Sturmian bounds for BeLiH₃⁹⁺ as a piece of the face-centred cubic lattice

Nuclei 1–5, of charges 1, 4, 1, 3, 1, are fixed at (0,1,1), (0,2,0), (1,0,1), (2,1,1) and (3,2,1), in units of 0.6/√2. An electron in ℝ³, at distances r₁, …, r₅ from them, has H = −½Δ − 1/r₁ − 4/r₂ − 1/r₃ − 3/r₄ − 1/r₅ in atomic units. We enclose its ground energy E.

Bounds are rounded outwards (lower ones down, upper ones up), and the ratios Mv/v up for E's lower bound and down for its upper one. Gaps and percentages of −E come from the printed bounds.

The point group is C₁, and no two sites are equivalent. The table gives the distances Rᵢⱼ, the potential of the other charges Zⱼ, and ⟨H⟩ (rounded up) in each nucleus's own 1s orbital. Distances, overlaps and matrices are shown rounded, but used unrounded.
site | to 1 | to 2 | to 3 | to 4 | to 5 | Σ Zⱼ/Rᵢⱼ | 1s energy
1 | 0 | 0.6 | 0.6 | 0.849 | 1.34 | 12.6 | −7.78
2 | 0.6 | 0 | 1.04 | 1.04 | 1.34 | 6.26 | −14.2
3 | 0.6 | 1.04 | 0 | 0.6 | 1.2 | 11.3 | −7.48
4 | 0.849 | 1.04 | 0.6 | 0 | 0.6 | 8.36 | −12.5
5 | 1.34 | 1.34 | 1.2 | 0.6 | 0 | 9.56 | −6.88
Site 2 gives E ≤ −14.2, and merging all 10 units of charge gives E ≥ −50.

In the inner product of −½Δ + k²/2, k/rᵢ = Σₙ Pᵢₙ/n, where Pᵢₙ projects on the n² Sturmians of shell n about site i (hydrogen orbitals, all with exponent k). So H ≥ −k²/2 exactly when K = Σ ZᵢPᵢₙ/n is at most k (Birman–Schwinger). Past shell N, replacing 1/n by 1/(N+1) raises K and gives a lower bound on E, while replacing it by 0 gives an upper bound. As Σₙ Pᵢₙ = 1, either leaves a finite matrix.

For N = 1, K ≤ 5 + ½Σ ZᵢPᵢ₁, and that sum's nonzero eigenvalues are those of Mᵢⱼ = S(Rᵢⱼ)Zⱼ, with the overlap S(R) = (1+kR)e^(−kR). For a positive v, the top one lies between the least and greatest (Mv)ᵢ/vᵢ (Collatz–Wielandt). At k = 7.1, S(0.6) = 0.074, S(0.849) = 0.017, S(1.04) = 0.0052, S(1.2) = 0.0019 and S(1.34) = 0.00077. Here are M and a v:
M | 1 | 2 | 3 | 4 | 5 | v | Mv/v
1 | 1 | 0.297 | 0.074 | 0.051 | 0.001 | 1 | 1.424
2 | 0.074 | 4 | 0.005 | 0.016 | 0.001 | 1 | 4.096
3 | 0.074 | 0.021 | 1 | 0.223 | 0.002 | 1 | 1.320
4 | 0.017 | 0.021 | 0.074 | 3 | 0.074 | 1 | 3.187
5 | 0.001 | 0.003 | 0.002 | 0.223 | 1 | 1 | 1.229
So K ≤ 5 + 4.096/2 ≤ 7.1, and E ≥ −25.205.
For the upper bound, K ≥ Σ ZᵢPᵢ₁. At k = 4.15, S(0.6) = 0.289, S(0.849) = 0.134, S(1.04) = 0.071, S(1.2) = 0.041 and S(1.34) = 0.025. Here are M and a v:
M | 1 | 2 | 3 | 4 | 5 | v | Mv/v
1 | 1 | 1.157 | 0.289 | 0.401 | 0.025 | 2 | 5.596
2 | 0.289 | 4 | 0.071 | 0.214 | 0.025 | 7 | 4.153
3 | 0.289 | 0.285 | 1 | 0.868 | 0.041 | 1 | 5.307
4 | 0.134 | 0.285 | 0.289 | 3 | 0.289 | 2 | 4.274
5 | 0.025 | 0.100 | 0.041 | 0.868 | 1 | 0 | –
So K reaches 4.153 ≥ 4.15, and E ≤ −8.61125.

More shells, with k tuned, give these bounds in interval arithmetic.
N | functions | tail 10/(N+1) | lower | upper | gap/(−E) | time
1 | 5 | 5 | −24.6 | −8.8 | 108% | 20 ms
2 | 25 | 10/3 | −18.3 | −10.9 | 51% | 20 ms
3 | 70 | 5/2 | −16.1 | −12.9 | 22% | 30 ms
4 | 150 | 2 | −15.4 | −13.8 | 11% | 40 ms
6 | 455 | 10/7 | −14.92 | −14.38 | 3.7% | 0.2 s
8 | 1020 | 10/9 | −14.81 | −14.55 | 1.8% | 0.9 s
10 | 1925 | 10/11 | −14.77 | −14.61 | 1.1% | 3.8 s
From N = 6 to 10 the gap falls like N^−2.4. The upper bound passes site 2's −14.2 by N = 6. An uncertified Ritz calculation in 278 Gaussians gives −14.70.

A cut only misprices the weight beyond it. Here, uncertified, are the N = 10 trial state's weights ⟨Pᵢₙ⟩ in percent, the Gaussians' ⟨1/rᵢ⟩ = −∂E/∂Zᵢ, and the same derivative of the N = 2 lower bound.
site | n=1 | 2 | 3 | 4 | 5 | 6 | n>6 | ⟨1/rᵢ⟩ | at N=2
1 | 14.2 | 38.2 | 28.6 | 7.0 | 4.7 | 2.0 | 5.3 | 1.81 | 2.22
2 | 73.6 | 15.0 | 5.9 | 3.0 | 1.1 | 0.5 | 0.9 | 3.42 | 5.75
3 | 3.8 | 15.9 | 26.7 | 22.2 | 11.4 | 5.8 | 14.2 | 1.20 | 1.95
4 | 11.0 | 13.2 | 21.6 | 23.4 | 11.3 | 5.6 | 13.9 | 1.36 | 1.97
5 | 0.9 | 5.5 | 15.0 | 21.9 | 21.0 | 11.5 | 24.2 | 0.880 | 1.93
So ⟨−½Δ⟩ ≈ −14.70 + 1.81 + 4×3.42 + 1.20 + 3×1.36 + 0.880 ≈ 7.0. Cutting only some sites from 6 shells to 2 drops the lower bound from −14.92 to −16.35 for {4} (9.8% of −E), −15.48 for {5} (3.8%), −15.31 for {3} (2.7%), −15.12 for {2} (1.4%) and −15.08 for {1} (1.1%).

Multiplying every length by t, at N = 6, with the nuclear repulsion U ≥ 41.82/t:
t | E | gap/(−E) | E + U at least
0.25 | [−30.990, −30.916] | 0.24% | 136
0.5 | [−21.90, −21.75] | 0.69% | 61.7
0.75 | [−17.39, −17.11] | 1.6% | 38.3
1 | [−14.92, −14.38] | 3.8% | 26.9
1.25 | [−13.59, −12.64] | 7.5% | 19.8
1.5 | [−12.9, −11.4] | 13% | 14.9
2 | [−12.2, −9.8] | 24% | 8.71
E rises with t (Lieb–Simon), so each row's lower bound holds out to the next, starting from −50 at t = 0. That keeps E + U above Be³⁺'s −8 for all t ≤ 2.